H₆⁵⁺ as an even chain of six, lowest π state: a lower bound from the local energy, built term by term

An electron moves around these fixed nuclei, with positions (x, y, z) in bohr:
  1: charge 1 at (0, 0, −15)
  2: charge 1 at (0, 0, −9)
  3: charge 1 at (0, 0, −3)
  4: charge 1 at (0, 0, 3)
  5: charge 1 at (0, 0, 9)
  6: charge 1 at (0, 0, 15)
E is the lowest level that is odd in x. In atomic units, without the constant repulsion between the nuclei, H = −∇²/2 + V, where V is the sum over the nuclei of −(charge)/(distance from the nucleus). The lowest such state is χ = x times a positive function, as it has no nodes beyond those that its symmetry forces. Since ∇²χ = 0, ∇²(χf) = χΔf, where Δf = ∇²f + 2∇χ·∇f/χ.
A variational calculation with many Gaussians gives E ≈ −0.6574 (computed). The task is to prove a lower bound without a basis set.

Terms that are alike share a coefficient, and are written as sums:
  Σ is over all the nuclei
  Σ_A is over nuclei 1 and 6
  Σ_B is over nuclei 2 and 5
  Σ_C is over nuclei 3 and 4
  Σ_K is over the pairs (1, 2) and (6, 5), 6.0 apart
  Σ_L is over the pairs (2, 3) and (5, 4), 6.0 apart
  Σ_M is over the pair (3, 4), 6.0 apart
Inside a sum, a is the electron's distance from the first nucleus and b from the second. So |∇a| = 1 and Δa = 4/a, and c = ∇a·∇b is the cosine of the angle between the directions to the two nuclei. Also r² = x² + y² + z².

The local energy of φ = χ exp(−S) is
  W = Hφ/φ = V + ΔS/2 − |∇S|²/2.
For any state ψ of this symmetry, integration by parts gives ⟨ψ|H − W|ψ⟩ = ∫|∇ψ − ψ∇φ/φ|²/2 ≥ 0, so E ≥ inf W (Barta's inequality). Here S must be finite inside the region. It may have cusps, but no kink across a surface, which would add a delta function to W. W is concave in the coefficients of S, so optimizing them is a convex problem with one constraint for each configuration, and only a few constraints are active. Adding a multiple of f to S changes W at the rate Δf/2 − ∇S·∇f. It can raise the best bound by at most its coefficient times the sum of these rates, weighted by the active constraints' Lagrange multipliers. Limits are for ε → 0⁺. Where W diverges, the constraint is that its leading coefficient is not negative, and the rates are those of that coefficient. The rates use the printed coefficients. Multipliers and optimized values are only computed. The multipliers add up to 1, apart from those where W diverges, and negligible ones are left out. “Proved” means that W ≥ the bound was verified for all configurations by interval arithmetic on boxes, with 1/r as a coordinate far away, and with each pole bounded through its coefficient. Proved bounds are rounded down, and the gaps and their percentages come from the bounds and E as printed.

Start with S = α Σ_A(a) + β Σ_B(a) + γ Σ_C(a), a product of orbitals on all the nuclei. W's poles at the nuclei must not be negative, so α ≥ 1/2, β ≥ 1/2 and γ ≥ 1/2. But far away all the ∇a are parallel, so |∇S|² tends to at least 9, and the best bound is only −9/2. S needs each cusp only near its own nucleus.

Each new term comes from a scan of simple ones, with additive constants sized from the variational calculation. Every candidate in turn is added, with all the coefficients roughly optimized, and one is picked by how close its bound comes to the computed E, with a penalty for a long formula. The other candidates shown are sampled afterwards, favouring those that gain, but leaving out any that beat it or nearly tie. Pairs of the candidates shown are tried too, though some may be skipped. A pair is kept only if it looks clearly better than those tried that include the term picked and have no tiny coefficient. The search also tries dropping a term that it added earlier, or changing any additive constant in it. These tries are reported only when they are adopted.

Round 1. About 190 candidates are tried for a term δf, including these:
  f = Σ_M(ln(30 + (a − b)²)), Δf = Σ_M(8(a − b)/(a(30 + (a − b)²)) − 8(a − b)/(b(30 + (a − b)²)) + 4(1 − c)/(30 + (a − b)²) + 8(a − b)²(c − 1)/(30 + (a − b)²)²).
  f = Σ_K(ab/(a + b)), Δf = Σ_K(4a/(b(a + b)) + 4b/(a(a + b)) + 2c/(a + b) − 2a(3 + c)/(a + b)² − 2b(3 + c)/(a + b)² + 4ab(1 + c)/(a + b)³).
  f = Σ_B(ln(30 + a²)), Δf = Σ_B(10/(30 + a²) − 4a²/(30 + a²)²).
  f = Σ_K(a/(a + b)), Δf = Σ_K(4/(a(a + b)) − 2(3 + c)/(a + b)² − 4a/(b(a + b)²) + 4a(1 + c)/(a + b)³).
  f = Σ_M(ln(a + b)), Δf = Σ_M(4/(a(a + b)) + 4/(b(a + b)) − 2(1 + c)/(a + b)²).
  f = ln(Σ_A(exp(−0.4a)) + Σ_B(exp(−0.4a)) + 2 Σ_C(exp(−0.4a))).
  f = Σ_K(1/(a + b)), Δf = Σ_K(−4/(a(a + b)²) − 4/(b(a + b)²) + 4(1 + c)/(a + b)³).
With all the coefficients optimized again:
  f | best δ | bound
  Σ_M(ln(30 + (a − b)²)) | −3.7 | −1.522
  Σ_K(ab/(a + b)) | 2.4 | −1.433
  Σ_B(ln(30 + a²)) | no gain (meaning under about 1% of what is left to gain)
  Σ_K(a/(a + b)) | no gain
  Σ_M(ln(a + b)) | 9.4 | −0.834
  ln(Σ_A(exp(−0.4a)) + Σ_B(exp(−0.4a)) + 2 Σ_C(exp(−0.4a))) | −1.4 | −0.664
  Σ_K(1/(a + b)) | −55 | −1.128
Keep ln(Σ_A(exp(−0.4a)) + Σ_B(exp(−0.4a)) + 2 Σ_C(exp(−0.4a))), so that S = α Σ_A(a) + β Σ_B(a) + γ Σ_C(a) + δ ln(Σ_A(exp(−0.4a)) + Σ_B(exp(−0.4a)) + 2 Σ_C(exp(−0.4a))).
With δ = −1.44, γ = 0.03, β = 0.081 and α = 0.098, E ≥ −0.6644 is proved, which leaves a gap of 0.0070 to the computed E.
At the optimum, the active constraints are:
  (1) (3.3, 0, 5.1), 3.9 from nucleus 4: multiplier 0.59
  (2) (1.5, 0, 0), 3.4 from nuclei 3 and 4: multiplier 0.32
  (3) (0, 0, 18.8), 3.8 from nucleus 6: multiplier 0.05
  (4) (1.6, 0, 10), 1.9 from nucleus 5: multiplier 0.04

Round 2. About 180 candidates are tried for a term ηf, including these:
  f = Σ_K(ab/(a + b)).
  f = 1/Σ(a), for which, with m for the sum, ∇m = Σ((1)∇a), Δm = Σ(4/a) and Δf = 2|∇m|²/m³ − Δm/m².
  f = Σ_K((a − b)³), Δf = Σ_K(−12a²/b + 48a + 12b²/a − 48b − 12ac + 12bc).
  f = ln(Σ_A(exp(−0.25a)) + 0.5 Σ_B(exp(−0.25a)) + Σ_C(exp(−0.25a))).
  f = Σ_M(1/(a² + b²)), Δf = Σ_M(−20/(a² + b²)² + 8a²/(a² + b²)³ + 8b²/(a² + b²)³ + 16abc/(a² + b²)³).
With all the coefficients optimized again:
  f | rates at (1), (2), (3), (4) | weighted sum | best η | bound
  Σ_K(ab/(a + b)) | −0.0123, 0.153, −0.787, 0.00853 | 0.0027 | no gain
  1/Σ(a) | 0.00012, −0.00046, 0.00041, 0.000069 | −0.000053 | −61 | −0.6616
  Σ_K((a − b)³) | 4.7, −14, 33, 29 | 1.1 | 0.00046 | −0.6637
  ln(Σ_A(exp(−0.25a)) + 0.5 Σ_B(exp(−0.25a)) + Σ_C(exp(−0.25a))) | 0.024, −0.076, 0.13, −0.056 | −0.0059 | −0.58 | −0.6623
  Σ_M(1/(a² + b²)) | 0.0010, −0.013, 0.00014, 0.00032 | −0.0036 | −1.3 | −0.6630
Keep 1/Σ(a), so that S = α Σ_A(a) + β Σ_B(a) + γ Σ_C(a) + δ ln(Σ_A(exp(−0.4a)) + Σ_B(exp(−0.4a)) + 2 Σ_C(exp(−0.4a))) + η/Σ(a).
With η = −60, δ = −1.35, γ = 0.0079, β = 0.09 and α = 0.108, E ≥ −0.6617 is proved, which leaves a gap of 0.0043.
At the optimum, the active constraints are:
  (1) (3.33, 0, 3.68), 3.4 from nucleus 4: multiplier 0.75
  (2) (2, 0, 0), 3.6 from nuclei 3 and 4: multiplier 0.22
  (3) (0, 0, 18.2), 3.2 from nucleus 6: multiplier 0.02
  (4) (0, 0, 10.1), 1.1 from nucleus 5: multiplier 0.01
  (5) (ε, 0, 3), on nucleus 4: εW → 2γ − 0.699δ − 0.000686η − 1 (to three digits), multiplier 0.021

Round 3. About 170 candidates are tried for a term ζf, including these:
  f = Σ_M(1/(a + b)), Δf = Σ_M(−4/(a(a + b)²) − 4/(b(a + b)²) + 4(1 + c)/(a + b)³).
  f = 1/Σ(1/(5 + a)), for which, with m for the sum, ∇m = Σ((−1/(5 + a)²)∇a), Δm = Σ(2/(5 + a)³ − 4/(a(5 + a)²)) and Δf = 2|∇m|²/m³ − Δm/m².
  f = Σ_C(ln(3 + a²)), Δf = Σ_C(10/(3 + a²) − 4a²/(3 + a²)²).
  f = ln(Σ_A(exp(−0.5a)) + Σ_B(exp(−0.5a)) + 0.7 Σ_C(exp(−0.5a))).
With all the coefficients optimized again:
  f | rates at (1), (2), (3), (4), (5) | weighted sum | best ζ | bound
  Σ_M(1/(a + b)) | 0.0041, −0.0095, 0.0014, 0.0024, −0.056 | −0.00014 | no gain
  1/Σ(1/(5 + a)) | −0.0160, 0.0325, −0.127, 0.145, 0.271 | −0.00025 | no gain
  Σ_C(ln(3 + a²)) | −0.11, 0.22, −0.20, −0.18, 0 | −0.040 | −0.048 | −0.6606
  ln(Σ_A(exp(−0.5a)) + Σ_B(exp(−0.5a)) + 0.7 Σ_C(exp(−0.5a))) | 0.053, −0.067, 0.19, −0.51, −0.89 | 0.0050 | 0.12 | −0.6610
Keep Σ_C(ln(3 + a²)), so that S = α Σ_A(a) + β Σ_B(a) + γ Σ_C(a) + δ ln(Σ_A(exp(−0.4a)) + Σ_B(exp(−0.4a)) + 2 Σ_C(exp(−0.4a))) + η/Σ(a) + ζ Σ_C(ln(3 + a²)).
With ζ = −0.05, η = −100, δ = −1.37, γ = 0.01, β = 0.065 and α = 0.1286, E ≥ −0.6608 is proved, which leaves a gap of 0.0034.

Round 4. About 170 candidates are tried for a term κf, including these:
  f = ln(Σ_A(exp(−0.4a)) + Σ_B(exp(−0.4a)) + 0.7 Σ_C(exp(−0.4a))).
  f = Σ_M(ln(a² + b²)), Δf = Σ_M(20/(a² + b²) − 4a²/(a² + b²)² − 4b²/(a² + b²)² − 8abc/(a² + b²)²).
  f = ln(Σ_A(exp(−0.4a)) + Σ_B(exp(−0.4a)) + 0.5 Σ_C(exp(−0.4a))).
  f = Σ_K((a − b)³).
  f = Σ_B(1/(30 + a²)), Δf = Σ_B(8a²/(30 + a²)³ − 10/(30 + a²)²).
  f = Σ_M(ln(a + b)).
With all the coefficients optimized again:
  f | best κ | bound
  ln(Σ_A(exp(−0.4a)) + Σ_B(exp(−0.4a)) + 0.7 Σ_C(exp(−0.4a))) | 0.11 | −0.6605
  Σ_M(ln(a² + b²)) | 0.037 | −0.6603
  ln(Σ_A(exp(−0.4a)) + Σ_B(exp(−0.4a)) + 0.5 Σ_C(exp(−0.4a))) | 0.060 | −0.6606
  Σ_K((a − b)³) | 0.00052 | −0.6602
  Σ_B(1/(30 + a²)) | 12 | −0.6599
  Σ_M(ln(a + b)) | 0.066 | −0.6605
Keep Σ_B(1/(30 + a²)), so that S = α Σ_A(a) + β Σ_B(a) + γ Σ_C(a) + δ ln(Σ_A(exp(−0.4a)) + Σ_B(exp(−0.4a)) + 2 Σ_C(exp(−0.4a))) + η/Σ(a) + ζ Σ_C(ln(3 + a²)) + κ Σ_B(1/(30 + a²)).
With κ = 12, ζ = −0.04, η = −145, δ = −1.41, γ = −0.029, β = 0.086 and α = 0.141, E ≥ −0.66 is proved, which leaves a gap of 0.0026.
At the optimum, the active constraints are:
  (1) (3.8, 0, 3.4), 3.8 from nucleus 4: multiplier 0.682
  (2) (0, 0, 0), 3.0 from nuclei 3 and 4: multiplier 0.12
  (3) (2.2, 0, 8.9), 2.2 from nucleus 5: multiplier 0.12
  (4) (1.2, 0, 3.2), 1.2 from nucleus 4: multiplier 0.07
  (5) (0, 0, 19.3), 4.3 from nucleus 6: multiplier 0.008

Round 5. About 160 candidates are tried for a term νf, including these:
  f = ln(Σ_A(exp(−0.4a)) + 2 Σ_B(exp(−0.4a)) + Σ_C(exp(−0.4a))).
  f = Σ_L(1/(a² + b²)), Δf = Σ_L(−20/(a² + b²)² + 8a²/(a² + b²)³ + 8b²/(a² + b²)³ + 16abc/(a² + b²)³).
  f = ln(Σ_A(exp(−a)) + 2 Σ_B(exp(−a)) + Σ_C(exp(−a))).
  f = Σ_K((a − b)³).
  f = Σ_M(1/(a² + b²)).
With all the coefficients optimized again:
  f | rates at (1), (2), (3), (4), (5) | weighted sum | best ν | bound
  ln(Σ_A(exp(−0.4a)) + 2 Σ_B(exp(−0.4a)) + Σ_C(exp(−0.4a))) | 0.066, −0.16, −0.10, −0.29, 0.23 | −0.0046 | no gain
  Σ_L(1/(a² + b²)) | 0.0014, −0.00089, 0.00097, −0.0035, 0.00043 | 0.00072 | 0.27 | −0.65973
  ln(Σ_A(exp(−a)) + 2 Σ_B(exp(−a)) + Σ_C(exp(−a))) | 0.18, −0.16, −0.33, −1.1, 0.54 | −0.0087 | no gain
  Σ_K((a − b)³) | 6.2, −19, 11, −16, 28 | 2.4 | 0.00070 | −0.65926
  Σ_M(1/(a² + b²)) | 0.0015, −0.031, 0.00024, −0.00071, 0.00013 | −0.0027 | −0.27 | −0.65964
Keep Σ_K((a − b)³), so that S = α Σ_A(a) + β Σ_B(a) + γ Σ_C(a) + δ ln(Σ_A(exp(−0.4a)) + Σ_B(exp(−0.4a)) + 2 Σ_C(exp(−0.4a))) + η/Σ(a) + ζ Σ_C(ln(3 + a²)) + κ Σ_B(1/(30 + a²)) + ν Σ_K((a − b)³).
With ν = 0.0007, κ = 14, ζ = −0.03, η = −142, δ = −1.405, γ = −0.0315, β = 0.167 and α = 0.063, E ≥ −0.65934 is proved, which leaves a gap of 0.0019.
At the optimum, the active constraints are:
  (1) (3.9, 0, 3.5), 3.9 from nucleus 4: multiplier 0.675
  (2) (1.4, 0, 0), 3.3 from nuclei 3 and 4: multiplier 0.15
  (3) (1.2, 0, 5.7), 3.0 from nucleus 4: multiplier 0.07
  (4) (1, 0, 3.4), 1.1 from nucleus 4: multiplier 0.07
  (5) (3.1, 0, 10), 3.3 from nucleus 5: multiplier 0.03
  (6) (0, 0, 19.2), 4.2 from nucleus 6: multiplier 0.005

Round 6. About 160 candidates are tried for a term τf, including these:
  f = ln(Σ_A(exp(−0.5a)) + 1.5 Σ_B(exp(−0.5a)) + Σ_C(exp(−0.5a))).
  f = z²/(30 + r²)², Δf = 2/(30 + r²)² − 36z²/(30 + r²)³ + 24r²z²/(30 + r²)⁴.
  f = z²/(10 + r²)², Δf = 2/(10 + r²)² − 36z²/(10 + r²)³ + 24r²z²/(10 + r²)⁴.
  f = Σ_M((a − b)²), Δf = Σ_M(20 − 8a/b − 8b/a − 4c).
  f = ln(Σ_A(exp(−0.6a)) + Σ_B(exp(−0.6a)) + 0.7 Σ_C(exp(−0.6a))).
With all the coefficients optimized again:
  f | rates at (1), (2), (3), (4), (5), (6) | weighted sum | best τ | bound
  ln(Σ_A(exp(−0.5a)) + 1.5 Σ_B(exp(−0.5a)) + Σ_C(exp(−0.5a))) | 0.0969, −0.121, −0.152, −0.523, 0.0467, 0.272 | 0.0028 | 0.092 | −0.65907
  z²/(30 + r²)² | 0.0000320, 0.000979, −0.00103, −0.00170, 0.000160, 0.000171 | −0.000017 | no gain
  z²/(10 + r²)² | 0.00075, 0.0070, −0.0016, −0.0073, 0.00041, 0.00022 | 0.00095 | 0.50 | −0.65891
  Σ_M((a − b)²) | 0.65, 3.3, −4.5, −13, −0.23, −0.40 | −0.30 | −0.00094 | −0.65912
  ln(Σ_A(exp(−0.6a)) + Σ_B(exp(−0.6a)) + 0.7 Σ_C(exp(−0.6a))) | 0.12, −0.13, −0.15, −0.68, 0.057, 0.32 | 0.0067 | 0.058 | −0.65901
Keep z²/(10 + r²)², so that S = α Σ_A(a) + β Σ_B(a) + γ Σ_C(a) + δ ln(Σ_A(exp(−0.4a)) + Σ_B(exp(−0.4a)) + 2 Σ_C(exp(−0.4a))) + η/Σ(a) + ζ Σ_C(ln(3 + a²)) + κ Σ_B(1/(30 + a²)) + ν Σ_K((a − b)³) + τz²/(10 + r²)².
With τ = 0.5, ν = 0.0006, κ = 17, ζ = −0.02, η = −136, δ = −1.44, γ = −0.0445, β = 0.1796 and α = 0.059, E ≥ −0.65896 is proved, which leaves a gap of 0.0016.

In all, S = 0.059 Σ_A(a) + 0.1796 Σ_B(a) − 0.0445 Σ_C(a) − 1.44 ln(Σ_A(exp(−0.4a)) + Σ_B(exp(−0.4a)) + 2 Σ_C(exp(−0.4a))) − 136/Σ(a) − 0.02 Σ_C(ln(3 + a²)) + 17 Σ_B(1/(30 + a²)) + 0.0006 Σ_K((a − b)³) + 0.5z²/(10 + r²)²
gives E ≥ −0.65896. The gap is 0.24% of the binding energy, −E.